LiHe₃⁸⁺ as a kite: a lower bound from the local energy of a combination of Slater functions

An electron moves around these fixed nuclei, with positions (x, y, z) in bohr:
  1: charge 3 at (0.329, 0, 0)
  2: charge 2 at (−0.571, 0, 0)
  3: charge 2 at (−0.271, 0.3, 0)
  4: charge 2 at (−0.271, −0.3, 0)
E is the ground-state energy. In atomic units, without the constant repulsion between the nuclei, H = −∇²/2 + V, where V is the sum over the nuclei of −(charge)/(distance from the nucleus). Write Δ for ∇².
A variational calculation with many Gaussians gives E ≈ −15.07 (computed). The task is to prove a lower bound without a basis set.

Terms that are alike share a coefficient, and are written as sums:
  Σ is over all the nuclei
  Σ_B is over nucleus 2
  Σ_C is over nuclei 3 and 4
  Σ_K is over the pairs (2, 3) and (2, 4), 0.42 apart
  Σ_L is over the pair (3, 4), 0.60 apart
  Σ_M is over the pairs (1, 3) and (1, 4), 0.67 apart
  Σ_N is over the pair (1, 2), 0.90 apart
  Σ_T is over the triple (2, 3, 4)
  Σ_U is over the triple (1, 3, 4)
Inside a sum, a, b and d are the electron's distances from the first, second and third nucleus. So |∇a| = 1 and Δa = 2/a, and c = ∇a·∇b is the cosine of the angle between the directions to the two nuclei. Also r² = x² + y² + z².

For a positive function P, which may have cusps but no kink across a surface, the local energy of φ = P is
  W = Hφ/φ = V − ΔP/(2P).
For any state ψ, integration by parts gives ⟨ψ|H − W|ψ⟩ = ∫|∇ψ − ψ∇φ/φ|²/2 ≥ 0, so E ≥ inf W (Barta's inequality). If P is a linear combination of fixed functions, W ≥ a given bound is one linear constraint on the coefficients for each point, so the best bound comes from linear programs, and needs no integrals. Only a few constraints are active. Adding a multiple of f to P changes W at the rate ((V − W)f − Δf/2)/P. The sum of these rates, weighted by the active constraints' Lagrange multipliers, is the rate at which the best bound starts to change, so it gives the coefficient's sign. The exception is an f that outgrows P far away, as a negative coefficient would then make P negative. Limits are for ε → 0⁺. Where W diverges, the constraint is that its leading coefficient is not negative, and the rates are those of that coefficient. The rates use the printed coefficients. Multipliers and optimized values are only computed. The multipliers add up to 1, apart from those where W diverges, and negligible ones are left out. “Proved” means that P > 0 and W ≥ the bound were verified for all configurations by interval arithmetic on boxes, with 1/r as a coordinate far away, and with each pole bounded through its coefficient. Proved bounds are rounded down, and the gaps and their percentages come from the bounds and E as printed.

Far away, W tends to −k²/2 if P falls off as exp(−kr), so the bound can only approach E if k ≤ √(−2E) ≈ 5.49. Start with equal orbitals on all the nuclei, P = Σ(exp(−5a)). At a nucleus, W has a pole with coefficient 5/P minus the charge. For one nucleus of each kind:
  nucleus 1: P ≈ 1.081, coefficient 1.625
  nucleus 2: P ≈ 1.251, coefficient 1.997
  nucleus 3: P ≈ 1.205, coefficient 2.149
No pole is negative, and E ≥ −22.2 is proved, which leaves a gap of 7.1 to the computed E. W is lowest at (−0.05, 0, 0), 0.37 from nuclei 3 and 4, which is constraint (1).

Each new term comes from a scan of simple ones, with exponents and constants sized from the variational calculation. Every candidate in turn is added, with all the coefficients roughly optimized, and is set aside if that fails or makes them very large. One of the rest is picked by how close its bound comes to the computed E, with a penalty for a long formula. The other candidates shown are sampled afterwards, favouring those that gain, but leaving out any that beat it or nearly tie. Pairs of the candidates shown are tried too, though some may be skipped. A pair is kept only if it looks clearly better than those tried that include the term picked and have no tiny coefficient. The search also tries dropping a term that it added earlier. These tries are reported only when they are adopted.

Round 1. About 130 candidates are tried for a term βf, including these:
  f = Σ_N(exp(−2.5a − 2.5b)), Δf = Σ_N((−5/a − 5/b + 12.5(1 + c)) exp(−2.5a − 2.5b)).
  f = Σ_K((a − b) exp(−5a)), Δf = Σ_K((2/a − 2/b − 20 + 10b/a + 25a − 25b + 10c) exp(−5a)).
  f = Σ_L(exp(−2.5a − 2.5b)/(a + b)), Δf = Σ_L((−5/(a(a + b)) − 5/(b(a + b)) + 12.5(1 + c)/(a + b) − 2/(a(a + b)²) − 2/(b(a + b)²) + 10(1 + c)/(a + b)² + 4(1 + c)/(a + b)³) exp(−2.5a − 2.5b)).
  f = Σ_K((a + b) exp(−2.5a − 2.5b)), Δf = Σ_K((2/a − 5(a + b)/a + 2/b − 5(a + b)/b − 10(1 + c) + 12.5(1 + c)(a + b)) exp(−2.5a − 2.5b)). It outgrows P far away, so β ≥ 0.
  f = y² exp(−10√(0.2 + r²)), Δf = (2 + 100r²y²/(0.2 + r²) + 10r²y²/((0.2 + r²)√(0.2 + r²)) − 70y²/√(0.2 + r²)) exp(−10√(0.2 + r²)).
With all the coefficients optimized again:
  f | rate at (1) | best β | bound
  Σ_N(exp(−2.5a − 2.5b)) | 2.2 | 7.7 | −17.4
  Σ_K((a − b) exp(−5a)) | 0.64 | 0.55 | −21.9
  Σ_L(exp(−2.5a − 2.5b)/(a + b)) | 3.4 | 0.92 | −21.5
  Σ_K((a + b) exp(−2.5a − 2.5b)) | 1.8 | 2.2 | −20.7
  y² exp(−10√(0.2 + r²)) | −0.021 | −44 | −21.3
Keep Σ_N(exp(−2.5a − 2.5b)), so that P = Σ(exp(−5a)) + β Σ_N(exp(−2.5a − 2.5b)).
With β = 8, E ≥ −17.5 is proved, which leaves a gap of 2.4.
At the optimum, the active constraint is:
  (1) (−0.29, 0.14, 0), 0.16 from nucleus 3: multiplier 1

Round 2. About 120 candidates are tried for a term γf, including these:
  f = Σ_N(exp(−5b)/(1 + a)), Δf = Σ_N((−10/(b(1 + a)) + 25/(1 + a) − 2/(a(1 + a)²) + 10c/(1 + a)² + 2/(1 + a)³) exp(−5b)).
  f = Σ_N(ab exp(−2.5a − 2.5b)), Δf = Σ_N((2a/b + 2b/a − 5a(2 + c) − 5b(2 + c) + 2c + 12.5ab(1 + c)) exp(−2.5a − 2.5b)). It outgrows P far away, so γ ≥ 0.
  f = Σ_K(exp(−a − 4b)), Δf = Σ_K((−2/a − 8/b + 17 + 8c) exp(−a − 4b)).
  f = Σ_L(exp(−4a − b) + exp(−a − 4b)), Δf = Σ_L((−8/a − 2/b + 17 + 8c) exp(−4a − b) + (−2/a − 8/b + 17 + 8c) exp(−a − 4b)).
  f = Σ_C(a² exp(−15a)), Δf = Σ_C((6 − 90a + 225a²) exp(−15a)).
  f = Σ_L(b² exp(−5a) + a² exp(−5b)), Δf = Σ_L((6 − 10b²/a + 25b² − 20bc) exp(−5a) + (6 − 10a²/b + 25a² − 20ac) exp(−5b)). It outgrows P far away, so γ ≥ 0.
  f = Σ_K(exp(−2.5a − 2.5b)), Δf = Σ_K((−5/a − 5/b + 12.5(1 + c)) exp(−2.5a − 2.5b)).
With all the coefficients optimized again:
  f | rate at (1) | best γ | bound
  Σ_N(exp(−5b)/(1 + a)) | −0.35 | −1.7 | −16.93
  Σ_N(ab exp(−2.5a − 2.5b)) | −0.074 | no gain (meaning under about 1% of what is left to gain)
  Σ_K(exp(−a − 4b)) | 2.0 | 2.0 | −16.24
  Σ_L(exp(−4a − b) + exp(−a − 4b)) | 2.6 | 1.0 | −16.44
  Σ_C(a² exp(−15a)) | 0.054 | 19 | −16.58
  Σ_L(b² exp(−5a) + a² exp(−5b)) | −2.0 | no gain
  Σ_K(exp(−2.5a − 2.5b)) | 1.4 | 0.74 | −17.08
Keep Σ_K(exp(−a − 4b)), so that P = Σ(exp(−5a)) + β Σ_N(exp(−2.5a − 2.5b)) + γ Σ_K(exp(−a − 4b)).
With γ = 2 and β = 15, E ≥ −16.25 is proved, which leaves a gap of 1.2.
At the optimum, the active constraints are:
  (1) (−0.08, 0.21, 0), 0.21 from nucleus 3: multiplier 0.87
  (2) (0.54, 0, 0), 0.21 from nucleus 1: multiplier 0.13

Round 3. About 120 candidates are tried for a term δf, including these:
  f = Σ_N(ab exp(−2.5a − 2.5b)). It outgrows P far away, so δ ≥ 0.
  f = Σ_M(exp(−2.5a − 2.5b)/(a + b)), Δf = Σ_M((−5/(a(a + b)) − 5/(b(a + b)) + 12.5(1 + c)/(a + b) − 2/(a(a + b)²) − 2/(b(a + b)²) + 10(1 + c)/(a + b)² + 4(1 + c)/(a + b)³) exp(−2.5a − 2.5b)).
  f = Σ_M((b − a) exp(−5b)), Δf = Σ_M((−2/a + 2/b − 20 + 10a/b − 25a + 25b + 10c) exp(−5b)).
  f = y² exp(−10√(0.2 + r²)).
  f = Σ_M(ab exp(−2.5a − 2.5b)), Δf = Σ_M((2a/b + 2b/a − 5a(2 + c) − 5b(2 + c) + 2c + 12.5ab(1 + c)) exp(−2.5a − 2.5b)). It outgrows P far away, so δ ≥ 0.
  f = Σ_M((b² − a²) exp(−10b)), Δf = Σ_M((20a²/b − 60b − 100a² + 40ac + 100b²) exp(−10b)).
With all the coefficients optimized again:
  f | rates at (1), (2) | weighted sum | best δ | bound
  Σ_N(ab exp(−2.5a − 2.5b)) | −0.011, −0.019 | −0.012 | no gain
  Σ_M(exp(−2.5a − 2.5b)/(a + b)) | 2.0, −1.1 | 1.6 | 0.13 | −16.16
  Σ_M((b − a) exp(−5b)) | 1.0, −0.093 | 0.86 | 0.86 | −15.86
  y² exp(−10√(0.2 + r²)) | 0.0033, −0.00093 | 0.0028 | 24 | −16.21
  Σ_M(ab exp(−2.5a − 2.5b)) | −0.062, −0.055 | −0.061 | no gain
  Σ_M((b² − a²) exp(−10b)) | 0.75, −0.0061 | 0.65 | 0.64 | −15.88
Keep Σ_M((b − a) exp(−5b)), so that P = Σ(exp(−5a)) + β Σ_N(exp(−2.5a − 2.5b)) + γ Σ_K(exp(−a − 4b)) + δ Σ_M((b − a) exp(−5b)).
With δ = 0.8, γ = 1.4 and β = 10, E ≥ −15.87 is proved, which leaves a gap of 0.80.
At the optimum, the active constraints are:
  (1) (0.4, 0.34, 0), 0.35 from nucleus 1: multiplier 0.52
  (2) (−0.61, 0.33, 0.16), 0.37 from nucleus 2: multiplier 0.48

Round 4. So far k = 5. Try other values in P = Σ(exp(−ka)) + β Σ_N(exp(−0.5ka − 0.5kb)) + γ Σ_K(exp(−0.2ka − 0.8kb)) + δ Σ_M((b − a) exp(−kb)), optimizing the coefficients for each:
  k = 3.9: −18.59
  k = 4.3: −17.04
  k = 4.7: −15.91
  k = 5: −15.86
  k = 5.1: −16.07
  k = 5.4: −16.91
So k stays at 5.

Round 5. About 120 candidates are tried for a term ηf, including these:
  f = Σ_T(exp(−1.7a − 1.7b − 1.7d)).
  f = Σ_M((a − b)² exp(−2.5a − 2.5b)), Δf = Σ_M((4(a − b)/a − 5(a − b)²/a − 4(a − b)/b − 5(a − b)²/b + 4(1 − c) + 12.5(1 + c)(a − b)²) exp(−2.5a − 2.5b)).
  f = Σ_N((a + b) exp(−2.5a − 2.5b)), Δf = Σ_N((2/a − 5(a + b)/a + 2/b − 5(a + b)/b − 10(1 + c) + 12.5(1 + c)(a + b)) exp(−2.5a − 2.5b)). It outgrows P far away, so η ≥ 0.
  f = exp(−10√(0.5 + r²)), Δf = (100r²/(0.5 + r²) + 10r²/((0.5 + r²)√(0.5 + r²)) − 30/√(0.5 + r²)) exp(−10√(0.5 + r²)).
  f = Σ_U(abd exp(−1.7a − 1.7b − 1.7d)).
With all the coefficients optimized again:
  f | rates at (1), (2) | weighted sum | best η | bound
  Σ_T(exp(−1.7a − 1.7b − 1.7d)) | −0.109, 0.115 | −0.0015 | no gain
  Σ_M((a − b)² exp(−2.5a − 2.5b)) | 0.057, 0.0097 | 0.034 | 0.79 | −15.85
  Σ_N((a + b) exp(−2.5a − 2.5b)) | 0.22, 0.11 | 0.17 | 1.3 | −15.72
  exp(−10√(0.5 + r²)) | −0.00064, −0.00069 | −0.00066 | −200 | −15.77
  Σ_U(abd exp(−1.7a − 1.7b − 1.7d)) | 0.042, 0.026 | 0.034 | 1.7 | −15.83
Keep Σ_N((a + b) exp(−2.5a − 2.5b)), so that P = Σ(exp(−5a)) + β Σ_N(exp(−2.5a − 2.5b)) + γ Σ_K(exp(−a − 4b)) + δ Σ_M((b − a) exp(−5b)) + η Σ_N((a + b) exp(−2.5a − 2.5b)).
With η = 1.3, δ = 1.1, γ = 1.8 and β = 9, E ≥ −15.74 is proved, which leaves a gap of 0.67.

Round 6. About 120 candidates are tried for a term ζf, including these:
  f = Σ_B(exp(−5a)/(1 + a)), Δf = Σ_B((−10/(a(1 + a)) + 25/(1 + a) − 2/(a(1 + a)²) + 10/(1 + a)² + 2/(1 + a)³) exp(−5a)).
  f = Σ_N(exp(−a − 4b)), Δf = Σ_N((−2/a − 8/b + 17 + 8c) exp(−a − 4b)).
  f = x² exp(−10√(0.2 + r²)), Δf = (2 + 100r²x²/(0.2 + r²) + 10r²x²/((0.2 + r²)√(0.2 + r²)) − 70x²/√(0.2 + r²)) exp(−10√(0.2 + r²)).
  f = Σ_M(exp(−2.5a − 5b)), Δf = Σ_M((−5/a − 10/b + 31.25 + 25c) exp(−2.5a − 5b)).
With all the coefficients optimized again:
  f | best ζ | bound
  Σ_B(exp(−5a)/(1 + a)) | −0.49 | −15.58
  Σ_N(exp(−a − 4b)) | −0.65 | −15.67
  x² exp(−10√(0.2 + r²)) | 70 | −15.54
  Σ_M(exp(−2.5a − 5b)) | no gain
Keep x² exp(−10√(0.2 + r²)), so that P = Σ(exp(−5a)) + β Σ_N(exp(−2.5a − 2.5b)) + γ Σ_K(exp(−a − 4b)) + δ Σ_M((b − a) exp(−5b)) + η Σ_N((a + b) exp(−2.5a − 2.5b)) + ζx² exp(−10√(0.2 + r²)).
With ζ = 70, η = 2.2, δ = 1.2, γ = 2.16 and β = 9.26, E ≥ −15.56 is proved, which leaves a gap of 0.49.

In all, P = Σ(exp(−5a)) + 9.26 Σ_N(exp(−2.5a − 2.5b)) + 2.16 Σ_K(exp(−a − 4b)) + 1.2 Σ_M((b − a) exp(−5b)) + 2.2 Σ_N((a + b) exp(−2.5a − 2.5b)) + 70x² exp(−10√(0.2 + r²))
gives E ≥ −15.56. The gap is 3.3% of the binding energy, −E.